Ground state of 15 particles with the Yukawa repulsion exp(−2r)/r in a 3D quartic trap

15 identical classical particles move in 3 dimensions, each with the energy U = ρ⁴/4 at distance ρ from the centre. Each of the 105 pairs adds v = exp(−2r)/r, with r the straight-line distance. Enclose the lowest energy E₀ over all configurations.

Bounds are rounded outwards (lower ones down, upper ones up). Gaps come from the printed bounds.

The tangent in r² at r = 1.46 gives v ≥ 0.10934 − 0.033968r² (rounded outwards). As Σ_pairs r² ≤ 15 Σρ², each particle is left with U − 0.50952ρ² ≥ −0.25962, and E₀ ≥ 7.58.

The best of 600 numerical descents (point group D3), with its particles grouped by ρ, and with distances and energies from the unrounded positions:
particles | ρ | nearest r | ΣU | Σv within
15 | 1.06 to 1.08 | 0.9 to 1.01 | 5.0046 | 6.1075
The total, verified and rounded up, gives E₀ ≤ 11.113.

Let K(x, x′) = Σ_m K_m(ρ, ρ′) P_m(cos γ), with Legendre polynomials of the angle γ at the centre. If each K_m is a positive semidefinite form in a few functions of ρ, then Σ_ij K, with i = j included, is a sum of squares. Subtracting it and sharing the one-body terms among the pairs gives E₀ ≥ 105 min [v − 2K(x, x′) + W(x) + W(x′)] with W = [U − K(x, x)]/14. With functions adapted to the trial configuration above, a semidefinite program picks K at sampled positions, and the minimum is then bounded rigorously on small cells, and far out by the growth of U. Its dual, the relaxed optimum, is a pair distribution that no configuration need have. The table gives its (uncertified) particle count and mean ρ. Gaps are relative to 15a|v′(a)| = 6.67, with a = 0.961 the median nearest distance.
functions for m = 0, 1, … | relaxed optimum | lower bound | gap | seconds
2 1 1 | 15 at 1.01 | 8.97 | 32% | 5.2
3 2 1 1 1 | 15 at 1.03 | 10.659 | 6.8% | 5.9
4 3 2 2 1 1 | 15 at 1.07 | 11.042 | 1.1% | 7.2
5 3 3 2 2 2 1 1 | 15 at 1.07 | 11.042 | 1.1% | 7.6
6 4 4 3 3 2 2 1 1 1 1 | 15 at 1.08 | 11.055 | 0.87% | 10

A harmonic costs nothing on a thin shell where its own sum vanishes. On the trial's largest row, the unrounded angles give Σ_ij P_m(cos γ) = 0, 0.05, 0.11, 0.38, 0.004, 22.13, 59.33, 6.24, 1.49, 4.81 for m = 1 to 10. Of the best kernel's gap of 0.058 (with shares from unrounded values), 30% is the trial's Σ_ij K, led by m = 4 (15%), m = 3 (7%) and m = 2 (6%). Passing from sampled positions to whole cells loses 4%, and the rest is pairs above the minimum.

In all, 11.055 ≤ E₀ ≤ 11.113, a gap of 0.87% against the tangent's 53%.